Keeping one direction of a positive remainder for a linear-plus-quadratic potential in five dimensions

(a) A particle in five dimensions has H = −∇² + V with V = r² − 2r (ħ²/2m = 1). E₀ is its lowest energy with angular momentum ℓ = 3. Compare V with a solvable potential, then improve that bound by the Cauchy–Schwarz inequality.
(b) As in (a), with V = 4r² − 2r.
(c) As in (a), with V = 9r² − 2r.

Bounds are rounded outwards (lower ones down, upper ones up). Percentages come from the rounded numbers as printed.

(a) Writing ψ = r³Yf(r), with Y a spherical harmonic, makes f a radial function in 11 dimensions, with ∇²f = f″ + 10f′/r and weight r¹⁰.

With the Coulomb potential V₀ = −20/r, H₀ has levels eₙ = −100/(n + 5)². It has φ = e^(−2r) at energy e₀ = −4 and a gap Δ = 11/9 above it. The remainder P = V − V₀ − 35/4 is nonnegative,
  r(V − V₀ − 35/4) = r³ − 2r² − 35r/4 + 20 = (r − 5/2)²(r + 3) + 5/4 ≥ 0
and dropping it gives E₀ ≥ −4 + 35/4 = 19/4.

Keep instead P ≥ |Pφ⟩⟨Pφ|/⟨P⟩ and H₀ ≥ e₀ + Δ(1 − |φ⟩⟨φ|). Their sum exceeds e₀ by at least the lower eigenvalue δ of a 2 × 2 matrix on the span of φ and Pφ, with trace Δ + ⟨P²⟩/⟨P⟩ and determinant Δ⟨P⟩. Averaging over the normalized φ², ⟨rⁿ⁺¹⟩/⟨rⁿ⟩ = (n + 11)/4, so ⟨1/r²⟩ = 8/45, ⟨1/r⟩ = 2/5, ⟨r⟩ = 11/4, ⟨r²⟩ = 33/4, ⟨r³⟩ = 429/16 and ⟨r⁴⟩ = 3003/32. Then
  ⟨P⟩ = ⟨r² − 2r − 35/4 + 20/r⟩ = 33/4 − 11/2 − 35/4 + 8 = 2
  ⟨P²⟩ = ⟨r⁴ − 4r³ − 27r²/2 + 75r − 55/16 − 350/r + 400/r²⟩ = 3003/32 − 429/4 − 891/8 + 825/4 − 55/16 − 140 + 640/9 = 2633/288
  trace = 11/9 + (2633/288)/2 = 3337/576 and determinant = 22/9
so E₀ ≥ 19/4 + δ = 19/4 + 3337/1152 − √((3337/1152)² − 22/9) > 5.20. From above, φ itself gives E₀ ≤ 19/4 + 2 = 27/4 = 6.75.

The state f = e^(−a²r²/2) has ⟨rⁿ⁺²⟩/⟨rⁿ⟩ = (n + 11)/(2a²) and ⟨r⟩ = 256/(63√π·a), and kinetic energy 11a²/2. So ⟨H⟩ = 11a²/2 + 11/(2a²) − 512/(63√π·a), which has a minimum near a = 0.890, and a = 5/6 gives E₀ ≤ 275/72 + 198/25 − 1024/(105√π) < 6.24.

So 5.20 ≤ E₀ ≤ 6.24, a gap of 15% of the height above the bottom of the well (7.15). Numerically (uncertified) E₀ ≈ 6.145. On the same scale the lower bounds 4.75 and 5.20 miss it by 20% and 13%, and the upper bounds 6.75 and 6.24 by 8.5% and 1.3%. The projection recovers 32% of what dropping P lost. Temple's inequality can't use this φ and this gap, because ⟨P⟩ ≥ Δ.

(b) With the Coulomb potential V₀ = −30/r, H₀ has levels eₙ = −225/(n + 5)². It has φ = e^(−3r) at energy e₀ = −9 and a gap Δ = 11/4 above it. The remainder P = V − V₀ − 103/4 is nonnegative,
  r(V − V₀ − 103/4) = 4r³ − 2r² − 103r/4 + 30 = 4r(r − 8/5)² + (54/5)(r − 5/3)² + r/100 ≥ 0
and dropping it gives E₀ ≥ −9 + 103/4 = 67/4.

Averaging over the normalized φ², ⟨rⁿ⁺¹⟩/⟨rⁿ⟩ = (n + 11)/6, so ⟨1/r²⟩ = 2/5, ⟨1/r⟩ = 3/5, ⟨r⟩ = 11/6, ⟨r²⟩ = 11/3, ⟨r³⟩ = 143/18 and ⟨r⁴⟩ = 1001/54. Then
  ⟨P⟩ = ⟨4r² − 2r − 103/4 + 30/r⟩ = 44/3 − 11/3 − 103/4 + 18 = 13/4
  ⟨P²⟩ = ⟨16r⁴ − 16r³ − 202r² + 343r + 8689/16 − 1545/r + 900/r²⟩ = 8008/27 − 1144/9 − 2222/3 + 3773/6 + 8689/16 − 927 + 360 = 14563/432
  trace = 11/4 + (14563/432)/(13/4) = 4606/351 and determinant = 143/16
so E₀ ≥ 67/4 + δ = 67/4 + 2303/351 − √((2303/351)² − 143/16) > 17.470. From above, φ itself gives E₀ ≤ 67/4 + 13/4 = 20.

The state f = e^(−a²r²/2) has ⟨rⁿ⁺²⟩/⟨rⁿ⟩ = (n + 11)/(2a²) and ⟨r⟩ = 256/(63√π·a), and kinetic energy 11a²/2. So ⟨H⟩ = 11a²/2 + 22/a² − 512/(63√π·a), which has a minimum near a = 1.36, and a = 4/3 gives E₀ ≤ 88/9 + 99/8 − 128/(21√π) < 18.714.

So 17.470 ≤ E₀ ≤ 18.714, a gap of 6.6% of the height above the bottom of the well (18.9). Numerically (uncertified) E₀ ≈ 18.6951. On the same scale the lower bounds 16.750 and 17.470 miss it by 10% and 6.5%, and the upper bounds 20.000 and 18.714 by 6.9% and 0.10%. The projection recovers 37% of what dropping P lost. Temple's inequality can't use this φ and this gap, because ⟨P⟩ ≥ Δ.

(c) With the Coulomb potential V₀ = −45/r, H₀ has levels eₙ = −2025/(4(n + 5)²). It has φ = e^(−9r/2) at energy e₀ = −81/4 and a gap Δ = 99/16 above it. The remainder P = V − V₀ − 140/3 is nonnegative,
  r(V − V₀ − 140/3) = 9r³ − 2r² − 140r/3 + 45 = 9r(r − 4/3)² + 22(r − 47/33)² + 37/99 ≥ 0
and dropping it gives E₀ ≥ −81/4 + 140/3 = 317/12.

Averaging over the normalized φ², ⟨rⁿ⁺¹⟩/⟨rⁿ⟩ = (n + 11)/9, so ⟨1/r²⟩ = 9/10, ⟨1/r⟩ = 9/10, ⟨r⟩ = 11/9, ⟨r²⟩ = 44/27, ⟨r³⟩ = 572/243 and ⟨r⁴⟩ = 8008/2187. Then
  ⟨P⟩ = ⟨9r² − 2r − 140/3 + 45/r⟩ = 44/3 − 22/9 − 140/3 + 81/2 = 109/18
  ⟨P²⟩ = ⟨81r⁴ − 36r³ − 836r² + 2990r/3 + 17980/9 − 4200/r + 2025/r²⟩ = 8008/27 − 2288/27 − 36784/27 + 32890/27 + 17980/9 − 3780 + 3645/2 = 5827/54
  trace = 99/16 + (5827/54)/(109/18) = 125605/5232 and determinant = 1199/32
so E₀ ≥ 317/12 + δ = 317/12 + 125605/10464 − √((125605/10464)² − 1199/32) > 28.094. From above, φ itself gives E₀ ≤ 317/12 + 109/18 = 1169/36 < 32.473.

The state f = e^(−a²r²/2) has ⟨rⁿ⁺²⟩/⟨rⁿ⟩ = (n + 11)/(2a²) and ⟨r⟩ = 256/(63√π·a), and kinetic energy 11a²/2. So ⟨H⟩ = 11a²/2 + 99/(2a²) − 512/(63√π·a), which has a minimum near a = 1.70, and a = 5/3 gives E₀ ≤ 275/18 + 891/50 − 512/(105√π) < 30.347.

So 28.094 ≤ E₀ ≤ 30.347, a gap of 7.4% of the height above the bottom of the well (30.4). Numerically (uncertified) E₀ ≈ 30.3254. On the same scale the lower bounds 26.416 and 28.094 miss it by 13% and 7.3%, and the upper bounds 32.473 and 30.347 by 7.1% and 0.071%. The projection recovers 43% of what dropping P lost.